Ground-state bootstrap of an anharmonic well in a magnetic field

A spinless particle of unit mass and charge moves in ℝ³, with ħ = 1, in a uniform field B = 3 along z. H = ½(p − A)² + V, with A = ½B(−y, x, 0) and
  V = 0.25(x² − 2)² + y² + 0.5x²y² + 0.5(z − y)².
Bound the ground energy E₀ on both sides.

Bounds, including those on trial energies, are rounded outwards (lower ones down, upper ones up). Widths, growth factors and percentages come from the printed numbers, and keep two significant digits.

Expanded,
  H = 0.5p_x² + 0.5p_y² + 0.5p_z² − 1.5xp_y + 1.5yp_x + 0.25x⁴ + 0.5x²y² + 0.125x² + 2.625y² − yz + 0.5z² + 1.
Means are averaged over the symmetries x → −x with complex conjugation; (x, y, z) → (−x, −y, −z). The equations of motion are
  i[H, x] = p_x + 1.5y
  i[H, y] = p_y − 1.5x
  i[H, z] = p_z
  i[H, p_x] = 1.5p_y − x³ − xy² − 0.25x
  i[H, p_y] = −1.5p_x − x²y − 5.25y + z
  i[H, p_z] = y − z
and stationarity gives
  O = xy: ⟨xp_y⟩ + ⟨yp_x⟩ − 1.5⟨x²⟩ + 1.5⟨y²⟩ = 0
  O = xp_x: ⟨p_x²⟩ + 1.5⟨xp_y⟩ + 1.5⟨yp_x⟩ − ⟨x⁴⟩ − ⟨x²y²⟩ − 0.25⟨x²⟩ = 0
  O = yp_y: ⟨p_y²⟩ − 1.5⟨xp_y⟩ − 1.5⟨yp_x⟩ − ⟨x²y²⟩ − 5.25⟨y²⟩ + ⟨yz⟩ = 0
  O = zp_z: ⟨p_z²⟩ + ⟨yz⟩ − ⟨z²⟩ = 0
No operator lowers the ground energy, so ⟨O†[H, O]⟩ ≥ 0:
  O = x − iy: −⟨xp_y⟩ + ⟨yp_x⟩ + 1.5⟨x²⟩ + 1.5⟨y²⟩ + 1 ≥ 0
  O = p_x + ip_y: −1.5⟨p_x²⟩ − 1.5⟨p_y²⟩ + ⟨x³p_y⟩ − ⟨x²yp_x⟩ + ⟨xy²p_y⟩ + 0.25⟨xp_y⟩ − 5.25⟨yp_x⟩ + ⟨zp_x⟩ + 2⟨x²⟩ + 0.5⟨y²⟩ + 2.75 ≥ 0
  O = p_x − ip_y: 1.5⟨p_x²⟩ + 1.5⟨p_y²⟩ − ⟨x³p_y⟩ + ⟨x²yp_x⟩ − ⟨xy²p_y⟩ − 0.25⟨xp_y⟩ + 5.25⟨yp_x⟩ − ⟨zp_x⟩ + 2⟨x²⟩ + 0.5⟨y²⟩ + 2.75 ≥ 0
  O = p_x − ix: −⟨p_x²⟩ + 1.5⟨xp_y⟩ − 1.5⟨yp_x⟩ − ⟨x⁴⟩ − ⟨x²y²⟩ + 1.25⟨x²⟩ + 0.5⟨y²⟩ + 0.625 ≥ 0
  O = p_z − iz: −⟨p_z²⟩ + ⟨yz⟩ − ⟨z²⟩ + 1 ≥ 0
Products of x and p are Weyl-ordered.

The lowest Landau level and V ≥ 0 give E₀ ≥ 1.5. With mixed moments, H equals 2.2 + 0.5x²y² + Σ v†Gv, where the positive pivots of G's Gaussian elimination show that it is a sum of squares:
  v = (x², 1), G = [0.25, −0.504; −0.504, 1.0348], pivots ≈ 0.25, 0.019
    v†Gv = 0.25x⁴ − 1.008x² + 1.0348
  v = (p_z, p_y, ip_x, iz, iy, x), G = [0.5, 0, −0.0949, −0.4838, 0.2555, 0; 0, 0.5, −0.4329, 0.1132, −1.075, −0.75; −0.0949, −0.4329, 0.5, 0, 0.75, 0.676; −0.4838, 0.1132, 0, 0.5, −0.5, −0.1683; 0.2555, −1.075, 0.75, −0.5, 2.625, 1.58; 0, −0.75, 0.676, −0.1683, 1.58, 1.133], pivots ≈ 0.50, 0.50, 0.11, 0.0059, 0.020, 0.0014
    v†Gv = 0.5p_x² + 0.5p_y² + 0.5p_z² − 1.5xp_y + 1.5yp_x + 1.133x² + 2.625y² − yz + 0.5z² − 2.2348
So E₀ ≥ 2.2.

By themselves, squares O†O with O above weight 2 add nothing, since their leading terms can't cancel. They count in the rows that impose both ⟨O†O⟩ ≥ 0 and ⟨O†[H, O]⟩ ≥ 0. The weights are 1 for x and y and 2 for z and each momentum. The table has the least and greatest ⟨H⟩ that the constraints allow, for all O up to a weight, from exactly checked semidefinite duals. The width between them is relative to E₀ − min V ≈ 2.87.

constraints | free moments | lower | upper | width | seconds
squares only | 15 | 2.22 | none | — | 0.06
both, weight 2 | 10 | 2.22 | 3.05 | 0.29 | 0.08
both, weight 3 | 34 | 2.827 | 3.00 | 0.060 | 0.2
both, weight 4 | 64 | 2.87477 | 2.887 | 0.0043 | 1
both, weight 5 | 146 | 2.87498102 | 2.875054 | 2.5×10⁻⁵ | 24
both, weight 6 | 236 | 2.87498176 | 2.87498178 | 7.0×10⁻⁹ | 220

A trial state with 24 oscillator states a mode gives E₀ ≤ 2.87498177. With constraints left out at weight 4, each bound's distance from the opposite end of the best interval, [2.87498176, 2.87498177], grows by the factor in brackets:

restriction | lower | upper
momenta appear in no product | 2.72 (×730) | 3.02 (×12)
no product of two momenta | 2.8685 (×31) | 2.914 (×3.2)
no O above weight 2 mixes variables | 2.821 (×250) | 2.943 (×5.7)
⟨O†[H, O]⟩ ≥ 0 only to weight 3, stationarity kept | 2.827 (×230) | 3.00 (×10)
⟨O†O⟩ only to weight 3 | 2.8687 (×30) | 2.915 (×3.3)

With ⟨H⟩ at most the trial state's energy, the constraints bound other means, beside uncertified values.

mean of | certified at weight 4 | an optimum with squares only
L = xp_y − yp_x | [1.222, 1.235] | 2.39
x² + y² | [1.3142, 1.3215] | 2.17
x² − y² | [0.9809, 0.9871] | 1.86
(x² + y²)² | [2.901, 2.923] | not fixed

The trial states (x + iy)ᵐ exp(−(x² + y²)/4v − z²/2) have energies
  m = 0: 0.25/v + 1.5 + 2.75v + 1.25v² ≤ 3.260 at v = 0.27
  m = 1: 0.5/v + 5.5v + 3.75v² ≤ 3.607 at v = 0.26
At B = 0, weight 4 and a trial state put the ground energy in [2.16160, 2.16194], so the diamagnetic shift is in [0.713041, 0.713382]. Keeping the zero-field state adds B²⟨x² + y²⟩/8 ≈ 1.452, which is 100% above the shift's upper bound. In other fields, at weight 4:

B | E₀ | ⟨xp_y − yp_x⟩
1.5 | [2.3773, 2.3801] | [0.400, 0.412]
4.5 | [3.460, 3.472] | [2.56, 2.80]
6 | [4.084, 4.096] | [4.00, 4.20]